When does a Dirac level dive? Critical couplings of the softened Coulomb field 1/(r + 1)

In the continuum in three dimensions (ħ = c = 1, unit mass), the radial Dirac equations are G′ + κG/r = (1 + E − V)F and F′ − κF/r = (1 − E + V)G. Here V = −ζf, with f = 1/(r + 1). For κ = −1, 1 and −2, bound the ζ at which the lowest level reaches the lower continuum, E = −1. Errors are relative to that ζ.

Bounds are rounded outwards (lower ones down, upper ones up). Errors come from the printed numbers.

At E = −1, eliminating F leaves the form ∫[(G′ + κG/r)²/(ζf) + (2 − ζf)G²] dr, which is positive until the level dives. Completing the square with any y(r) gives ζ ≥ inf L, where L = (2 + y′ − 2κy/r)/((1 + y²)f). Setting the form to zero for a trial G, with averages in G², gives ζ ≤ (1 + √(1 + PK))/P, with P = ⟨f⟩ and K = ⟨(G′/G + κ/r)²/f⟩. From a simple start, and with coefficients from convex optimization, each step adds the term that does best and can be rounded and proved in interval arithmetic, with near ties going to the shorter formula. A few of the others, picked by rank, are compared with it, using unrounded and uncertified optima. The tables give L at a few radii, the lower bound's error, and the time to round and prove it. Errors are measured from the middle of a validated node count's interval.

Take κ = −1.
1. With y = 0.5, L = (2 + 1/r)/(1.25f) ≥ 4.66, tightest at r ≈ 0.71.
2. Adding 1/(2 + r) removes 97% of the error. That gain would be 99.7% as large with ln(1 + 2r) and 51% with r e^(−5r). With y = 1.65 − 3.207/(2 + r), y′ + 2y/r = 3.3/r − 3.207(4 + r)/(r(2 + r)²) and L ≥ 5.257, tightest at r ≈ 0.35 and 1.2.
3. Adding r/(4 + r²) removes 54% of the error. That gain would be 60% as large with √r and 14% with ln(1 + 10r). With y = 1.96 − 3.83/(2 + r) − 0.486r/(4 + r²), y′ + 2y/r = 3.92/r − 3.83(4 + r)/(r(2 + r)²) − 0.486(12 + r²)/(4 + r²)² and L ≥ 5.268, tightest at r ≈ 1.6.
4. Adding 1/(0.2 + r) removes 83% of the error. That gain would be 99% as large with ln(1 + 10r) and 73% with r/√(25 + r²). With y = 2 − 3.868/(2 + r) − 0.5802r/(4 + r²) − 0.0132/(0.2 + r), y′ + 2y/r = 4/r − 3.868(4 + r)/(r(2 + r)²) − 0.5802(12 + r²)/(4 + r²)² − 0.066(2 + 5r)/(r(1 + 5r)²) and L ≥ 5.2756, tightest at r ≈ 0.30, 0.83 and 2.0.
A node count gives 5.27720 < ζ < 5.27721.
step | L(0.2) | L(0.44) | L(0.85) | L(1.5) | L(3) | error | time
1 | 6.72 | 4.92 | 4.70 | 5.33 | 7.47 | 12% | 5 ms
2 | 5.306 | 5.260 | 5.265 | 5.266 | 5.553 | 0.38% | 50 ms
3 | 5.3452 | 5.2692 | 5.2689 | 5.2681 | 5.3240 | 0.17% | 0.2 s
4 | 5.2790 | 5.2764 | 5.2756 | 5.2772 | 5.3077 | 0.030% | 0.2 s
G = r e^(−1.5r) has P ≈ 0.538130 and K = ⟨1.5²/f⟩ = 9/2 = 4.5, so ζ ≤ 5.296 (0.36%).

Take κ = 1.
1. With y = −0.5, L = (2 + 1/r)/(1.25f) ≥ 4.66, tightest at r ≈ 0.71.
2. Adding 1/√r removes 96% of the error. That gain would be 96% as large with 1/(0.2 + r). With y = 1.25 − 1.584/√r, y′ − 2y/r = −2.5/r + 3.96/r^(3/2) and L ≥ 6.201, tightest at r ≈ 0.41 and 1.3.
3. Adding e^(−2r) removes 78% of the error. That gain would be 69% as large with r/(0.04 + r²). With y = 1.62 − 2.057/√r + 0.8e^(−2r), y′ − 2y/r = −3.24/r + 5.1425/r^(3/2) − 1.6(1 + r)e^(−2r)/r and L ≥ 6.256, tightest at r ≈ 0.70 and 1.9.
A node count gives 6.27186 < ζ < 6.27187.
step | L(0.2) | L(0.48) | L(0.92) | L(1.6) | L(3) | error | time
1 | 6.72 | 4.83 | 4.74 | 5.46 | 7.47 | 26% | 5 ms
2 | 6.482 | 6.208 | 6.234 | 6.225 | 6.935 | 1.1% | 40 ms
3 | 6.346 | 6.257 | 6.260 | 6.262 | 6.408 | 0.25% | 0.1 s
G = r² e^(−1.9r) has P ≈ 0.458625 and K = ⟨(3/r − 1.9)²/f⟩ = 5.51, so ζ ≤ 6.2754 (0.056%).

Take κ = −2.
1. With y = 0.6, L = (2 + 2.4/r)/(1.36f) ≥ 6.45, tightest at r ≈ 1.1.
2. Adding e^(−0.5r) removes 96% of the error. That gain would be 99% as large with r e^(−0.2r). With y = 1.21 − 1.109e^(−0.5r), y′ + 4y/r = 4.84/r + 0.5545(r − 8)e^(−0.5r)/r and L ≥ 6.949, tightest at r ≈ 0.66 and 1.8.
3. Adding r e^(−2r) removes 73% of the error. That gain would be 62% as large with √r. With y = 1.25 − 1.243e^(−0.5r) + 0.289r e^(−2r), y′ + 4y/r = 5/r + 0.6215(r − 8)e^(−0.5r)/r + 0.289(5 − 2r)e^(−2r) and L ≥ 6.9623, tightest at r ≈ 0.23, 0.84 and 1.7.
A node count gives 6.96729 < ζ < 6.96730.
step | L(0.3) | L(0.72) | L(1.2) | L(1.9) | L(3) | error | time
1 | 9.56 | 6.75 | 6.47 | 6.96 | 8.24 | 7.4% | 6 ms
2 | 7.180 | 6.951 | 6.962 | 6.950 | 7.074 | 0.26% | 40 ms
3 | 6.9639 | 6.9629 | 6.9635 | 6.9629 | 7.0450 | 0.072% | 90 ms
G = r² e^(−1.8r) has P ≈ 0.445901 and K = ⟨1.8²/f⟩ = 7.74, so ζ ≤ 6.9743 (0.10%).

The local and trial bounds alone prove that κ = −1 dives before κ = 1, and prove that κ = 1 dives before κ = −2.